One electron on the bare nuclei of C₃H₈N₂O (SMILES CC(N)C(N)=O)

The 14 nuclei of C₃H₈N₂O are fixed by this idealized Z-matrix, in bohr and degrees:
C1
C2 C1 2.9
N3 C2 2.8 C1 111
C4 C2 2.9 C1 112 N3 120
N5 C4 2.6 C2 114 C1 −165
O6 C4 2.3 C2 125 C1 15
H7 C1 2.05 C2 111 N3 60
H8 C1 2.05 C2 111 N3 −60
H9 C1 2.05 C2 111 N3 180
H10 C2 2.05 C1 109 H7 −60
H11 N3 1.95 C2 108 C1 55
H12 N3 1.95 C2 108 C1 −60
H13 N5 1.9 C4 116 C2 25
H14 N5 1.9 C4 117 C2 170
One nonrelativistic electron in ℝ³ has H = −½Δ − Σ Zᵢ/rᵢ in atomic units. We enclose the deepest levels of this ion, C₃H₈N₂O⁴⁷⁺.

Bounds are rounded outwards (lower ones down, upper ones up). Percentages come from the printed numbers.

Near a nucleus Z, the other 13 attract by Φ + U₁ + U₂ + …, where the multipole Uₗ has the angular mean square (Mₗrˡ)²/(2l+1), so M₁ is the field. Its 1s level should be near e = −Z²/2 − Φ. Distances are shown rounded, but all sums use them unrounded.
C1: Φ = 6/2.9 + 7/4.70 + 6/4.81 + 7/7.12 + 8/5.40 + 3×1/2.05 + 1/4.06 + 1/4.97 + 1/5.05 + 1/7.50 + 1/8.59 ≈ 9.631, so e ≈ −27.631. The fields, 0.71 from C2, 0.32 from N3, 0.27 from O6, 0.26 from C4 and 9 more, combine to M₁ = 1.38; M₂ = 0.244 and M₃ = 0.189.
C2: Φ = 2×6/2.9 + 7/2.8 + 7/4.62 + 8/4.62 + 3×1/4.11 + 1/2.05 + 2×1/3.88 + 1/4.80 + 1/6.35 ≈ 11.986, so e ≈ −29.986. The fields, 0.89 from N3, 0.71 from C1, 0.71 from C4, 0.37 from O6 and 9 more, combine to M₁ = 0.945; M₂ = 0.242 and M₃ = 0.269.
N3: Φ = 6/4.70 + 6/2.8 + 6/4.59 + 7/5.14 + 8/6.60 + 2×1/5.20 + 1/6.48 + 1/3.97 + 2×1/1.95 + 1/4.28 + 1/6.86 ≈ 9.494, so e ≈ −33.994. The fields, 0.77 from C2, 0.28 from C4, 0.27 from C1, 0.26 from N5 and 9 more, combine to M₁ = 1.51; M₂ = 0.286 and M₃ = 0.180.
C4: Φ = 6/4.81 + 6/2.9 + 7/4.59 + 7/2.6 + 8/2.3 + 1/6.59 + 2×1/5.29 + 1/4.05 + 1/5.04 + 1/6.29 + 1/3.83 + 1/3.85 ≈ 12.665, so e ≈ −30.665. The fields, 1.5 from O6, 1.0 from N5, 0.71 from C2, 0.33 from N3 and 9 more, combine to M₁ = 0.299; M₂ = 0.784 and M₃ = 0.426.
N5: Φ = 6/7.12 + 6/4.62 + 7/5.14 + 6/2.6 + 8/4.27 + 1/8.67 + 1/7.55 + 1/7.82 + 1/5.31 + 1/5.71 + 1/6.98 + 2×1/1.9 ≈ 9.621, so e ≈ −34.121. The fields, 0.89 from C4, 0.44 from O6, 0.28 from C2, 0.28 from H13 and 9 more, combine to M₁ = 1.63; M₂ = 0.461 and M₃ = 0.230.
O6: Φ = 6/5.40 + 6/4.62 + 7/6.60 + 6/2.3 + 7/4.27 + 1/7.42 + 1/5.50 + 1/5.20 + 1/5.74 + 1/6.66 + 1/8.22 + 1/5.85 + 1/4.67 ≈ 9.059, so e ≈ −41.059. The fields, 1.1 from C4, 0.38 from N5, 0.28 from C2, 0.21 from C1 and 9 more, combine to M₁ = 2.09; M₂ = 0.603 and M₃ = 0.223.

Cutting space into disjoint balls and their exterior, with Neumann conditions, lowers every level. For a nucleus alone in a ball of radius d, the slopes of hydrogen's regular s and p solutions at Zd give floors, in units of Z²: O (d = 0.9) has its first two levels above −0.501×64 and −0.167×64; N (d = 0.8) has its first two levels above −0.503×49 and −0.181×49; C (d = 0.8) has its first two levels above −0.509×36 and −0.193×36; H (d = 0.5) has no level under −3.056. In C4's ball the others attract by at most Σ Z/(distance − 0.8) ≈ 6/4.01 + 6/2.1 + 7/3.79 + 7/1.8 + 8/1.5 + 1/5.79 + 2×1/4.49 + 1/3.25 + 1/4.24 + 1/5.49 + 1/3.03 + 1/3.05, which rounds up to 17.5. The exterior's potential is harmonic, so it is lowest on some ball's surface. For each ball, here are that attraction, the floors under its first two levels, and the floor under the potential on its surface.
ball | others | first | second | surface
C1 | 12.5 | −30.9 | −19.5 | −20.0
C2 | 16.0 | −34.4 | −23.0 | −23.5
N3 | 12.3 | −37.0 | −21.2 | −21.1
C4 | 17.5 | −35.9 | −24.5 | −25.0
N5 | 12.6 | −37.3 | −21.5 | −21.4
O6 | 12.2 | −44.3 | −22.9 | −21.1
H10 (the worst H) | 13.8 | −16.9 | – | −15.8
So at most 6 levels lie under ρ = −25, set by C4's surface, and the ground energy is at least −44.3, against −1152 for the united atom.

With that count, Temple's lower bound lies about σ²/(−25 − e) under the energy of a trial function with variance σ². A plain 1s has σ² ≈ M₁²/Z² + 9M₂²/2Z⁴ + 45M₃²/Z⁶. The factor 1 + Σ Uₗ(1/(lZ²) + r/((l+1)Z)), over l ≤ L, cancels those multipoles and gains about 9M₁²/4Z⁴ + 15M₂²/2Z⁶ + 525M₃²/8Z⁸.
C1: σ² ≈ 1.38²/36 + 0.244²/288 + 0.189²/1037 ≈ 0.053, and with every remainder bounded it is at most 0.054, costing 0.054/2.63 = 0.021. Polarizing gains 0.0033 + 9.6×10⁻⁶ + 1.4×10⁻⁶, and leaves σ² ≤ 0.00055, 0.00016, 0.00012 for L = 1, 2, 3.
C2: σ² ≈ 0.945²/36 + 0.242²/288 + 0.269²/1037 ≈ 0.025, and with every remainder bounded it is at most 0.026, costing 0.026/4.99 = 0.0052. Polarizing gains 0.0016 + 9.4×10⁻⁶ + 2.8×10⁻⁶, and leaves σ² ≤ 0.00029, 0.00012, 2.9×10⁻⁵ for L = 1, 2, 3.
N3: σ² ≈ 1.51²/49 + 0.286²/534 + 0.180²/2614 ≈ 0.047, and with every remainder bounded it is at most 0.048, costing 0.048/8.99 = 0.0053. Polarizing gains 0.0021 + 5.2×10⁻⁶ + 3.7×10⁻⁷, and leaves σ² ≤ 0.00030, 5.6×10⁻⁵, 4.1×10⁻⁵ for L = 1, 2, 3.
C4: σ² ≈ 0.299²/36 + 0.784²/288 + 0.426²/1037 ≈ 0.0048, and with every remainder bounded it is at most 0.0050, costing 0.0050/5.67 = 0.00088. Polarizing gains 0.00016 + 9.9×10⁻⁵ + 7.1×10⁻⁶, and leaves σ² ≤ 0.0025, 0.00024, 2.8×10⁻⁵ for L = 1, 2, 3.
N5: σ² ≈ 1.63²/49 + 0.461²/534 + 0.230²/2614 ≈ 0.055, and with every remainder bounded it is at most 0.055, costing 0.055/9.12 = 0.0060. Polarizing gains 0.0025 + 1.4×10⁻⁵ + 6.0×10⁻⁷, and leaves σ² ≤ 0.00064, 8.4×10⁻⁵, 5.7×10⁻⁵ for L = 1, 2, 3.
O6: σ² ≈ 2.09²/64 + 0.603²/910 + 0.223²/5825 ≈ 0.069, and with every remainder bounded it is at most 0.069, costing 0.069/16.1 = 0.0043. Polarizing gains 0.0024 + 1.0×10⁻⁵ + 1.9×10⁻⁷, and leaves σ² ≤ 0.00063, 6.0×10⁻⁵, 4.7×10⁻⁵ for L = 1, 2, 3.

Lehmann's method treats the 6 functions together: if (H−λ)(H−ρ) is negative on the span of m of them, m levels lie between λ and ρ. Terms between sites are bounded by Cauchy–Schwarz. This and Ritz's upper bounds take 0.9 s of interval arithmetic. The table has each level's enclosure without polarization, its widths before rounding as L grows, and the best enclosure.
level | near | L=0 | widths at L=1, 2, 3 | best | width/Φ
1 | O6 | [−41.0632, −41.0588] | 4×10⁻⁵, 3×10⁻⁶, 3×10⁻⁶ | [−41.061292, −41.061288] | 4×10⁻⁵%
2 | N5 | [−34.1275, −34.1214] | 7×10⁻⁵, 8×10⁻⁶, 6×10⁻⁶ | [−34.123959, −34.123953] | 6×10⁻⁵%
3 | N3 | [−33.9998, −33.9944] | 3×10⁻⁵, 6×10⁻⁶, 4×10⁻⁶ | [−33.996646, −33.996641] | 5×10⁻⁵%
4 | C4 | [−30.66626, −30.66536] | 0.0004, 4×10⁻⁵, 6×10⁻⁶ | [−30.665636, −30.665629] | 6×10⁻⁵%
5 | C2 | [−29.9913, −29.9861] | 6×10⁻⁵, 2×10⁻⁵, 6×10⁻⁶ | [−29.987713, −29.987707] | 5×10⁻⁵%
6 | C1 | [−27.652, −27.630] | 0.0002, 6×10⁻⁵, 4×10⁻⁵ | [−27.63432, −27.63427] | 0.0005%

The N levels spread over at least 0.127, from N5 up to N3. The C levels spread over at least 3.03, from C4 up to C1. To more digits C1's e is in [−27.6309297, −27.6309296], so level 6 lies between 0.00334 and 0.00340 below it. The balls' −44.3 was 7.9% too low.